Bounds on the spin states of a triangle of two-orbital ions with four electrons

The cluster has six orbitals and four electrons, with model parameters in eV:
- ions A, B and C: orbitals a and b at ε = 0; U = 5, J = 0.8
Each atom has Σ εᵢnᵢ + U Σ nᵢ↑nᵢ↓, plus Kanamori's (U − 5J/2)nᵢnⱼ − 2J Sᵢ·Sⱼ + J(c†ᵢ↑c†ᵢ↓cⱼ↓cⱼ↑ + h.c.) for each pair of its orbitals. The hopping −t Σσ (c†ᵢσ cⱼσ + h.c.) has t = 1.4 for A(a)–B(a), B(a)–C(a) and A(a)–C(a); t = 0.35 for A(b)–B(b), B(b)–C(b) and A(b)–C(b).

E(S) is this finite model's lowest energy with total spin S, measured from 2.6 eV, the rounded minimum without hopping. Which spin is lowest, and how much of the Hilbert space does a proof need?

Bounds are rounded outwards (lower ones down, upper ones up, after a tiny safety margin that can shift even round values). Unless stated otherwise, differences and percentages come from the printed numbers.

Write n(s) for an atom with n electrons and spin s. The atomic multiplets used below are
- A, B and C: 0(0) at 0; 1(1/2) at 0; 2(1) at 2.6; 2(0) at 4.2 and 5.8; 3(1/2) at 11; 4(0) at 22

Sort the states of spin S into classes by the multiplet on each atom, merging classes that differ by a symmetry of the bond pattern. If a state's parts have lengths xₖ, then ⟨H⟩ ≥ Σ fₖxₖ² − 2Σ τₖₗxₖxₗ, where fₖ is class k's atomic energy and τₖₗ, for l < k, is the norm of the hopping between two classes. So this comparison matrix's lowest eigenvalue bounds E(S) from below. H also conserves the parity of the electron count in each of {A(a), B(a), C(a)} and {A(b), B(b), C(b)}, so each parity sector can have its own matrix, and E(S) is at least the least of their bounds. Numerically a lowest state lies in (even, even) for S = 0 and 1 and (odd, odd) for S = 2. There the matrix has nine classes for S = 0, six classes for S = 1 and one class for S = 2. Hopping within a class lowers f by the amount shown.

class | A B C | f | τ to earlier rows, S = 0 | τ to earlier rows, S = 1 | τ to earlier rows, S = 2 | x² at the bound, S = 0 | true weight
1 | 2(1) 1(1/2) 1(1/2) | 0 | 0.875 within | 1.49 within | 2.80 within | 0.382 | 0.555
2 | 2(0) 1(1/2) 1(1/2) | 1.6 | 2.33 to 1, 0.875 within | 1.89 to 1, 1.75 within | no such state | 0.252 | 0.189
3 | 2(1) 2(1) 0(0) | 2.6 | 2.47 to 1 | 2.27 to 1 | no such state | 0.076 | 0.119
4 | 2(0) 1(1/2) 1(1/2) | 3.2 | 1.77 to 1, 1.44 to 2, 0.700 within | 1.72 to 1, 1.44 to 2, 1.40 within | no such state | 0.123 | 0.058
5 | 2(1) 2(0) 0(0) | 4.2 | no such state | 1.75 to 1, 1.75 to 2 | no such state | – | –
6 | 2(0) 2(0) 0(0) | 5.8 | 2.89 to 2 | no such state | no such state | 0.030 | 0.017
7 | 2(0) 2(0) 0(0) | 7.4 | 2.04 to 2, 2.04 to 4 | no such state | no such state | 0.032 | <10⁻⁵
8 | 3(1/2) 1(1/2) 0(0) | 8.4 | 1.77 to 1, 1.44 to 2, 2.50 to 3, 1.40 to 4, 1.75 to 6, 2.04 to 7, 1.40 within | 1.72 to 1, 1.44 to 2, 2.04 to 3, 1.40 to 4, 2.04 to 5, 1.40 within | no such state | 0.094 | 0.060
9 | 2(0) 2(0) 0(0) | 9 | 2.89 to 4, 1.44 to 8 | no such state | no such state | 0.010 | 0.002
10 | 4(0) 0(0) 0(0) | 19.4 | 2.89 to 8 | no such state | no such state | 0.001 | 0.0003

With their entries unrounded, the matrices' lowest eigenvalues are at least −5.750, −5.662 and −2.801. Next, keep all states below a cut in f. Alone they give an upper bound. Keeping their coupling to the rest, whose own block is replaced by floors from its comparison matrix, gives a lower bound. For S = 0 the cuts keep 12, 39, 63 and 102 of 105 states. The last row is a verified diagonalization, and the others took 0.1 s in all.

method | E(0) | E(1) | E(2)
classes by charge alone | ≥ −6.093 | ≥ −5.375 | ≥ −3.763
classes by multiplet | ≥ −6.032 | ≥ −6.758 | ≥ −3.763
classes by multiplet and parity | ≥ −5.750 | ≥ −5.934 | ≥ −2.870
cut at 1 eV | [−5.750, −0.874] | [−5.135, −2.099] | [−2.801, −2.799]
cut at 3 eV | [−5.491, −3.176] | [−4.377, −2.781] | [−2.801, −2.799]
cut at 6 eV | [−4.743, −3.753] | [−4.068, −3.426] | [−2.801, −2.799]
cut at 10 eV | [−4.503, −4.495] | [−4.002, −4.001] | [−2.801, −2.799]
all states | [−4.5029, −4.5028] | [−4.0017, −4.0016] | [−2.8001, −2.7999]

For S = 0 the multiplet bound in the sector shown misses the last row's upper end by 1.2472 eV, or 28% of |E(0)|, which measures the gain from hopping. Making the true state's couplings between classes all negative accounts for 0.2% of the unrounded slack; that part is interference around loops of classes. Finer classes needn't help: for S = 1, splitting the charge classes by multiplet lowers the bound. The ground state is a singlet, and the triplet is 501.1 to 501.3 meV higher. Given its upper bound, the rows down to the cut at 3 eV already exclude the other spins shown. Comparing the bounds by multiplet and parity with each other would wrongly favour S = 1.

With every hopping scaled, the bound by multiplet and parity and a numerical eigenvector give these brackets.

factor | E(0) | E(1) | E(2) | width/|E(0)|
0.25 | [−0.671, −0.617] | [−0.889, −0.602] | [−0.70001, −0.69999] | 8.8%
0.5 | [−2.049, −1.732] | [−2.349, −1.570] | [−1.40001, −1.39999] | 18%
1.5 | [−9.937, −7.575] | [−9.826, −6.697] | [−4.552, −4.199] | 31%
2 | [−14.308, −10.789] | [−13.829, −9.502] | [−6.264, −5.599] | 33%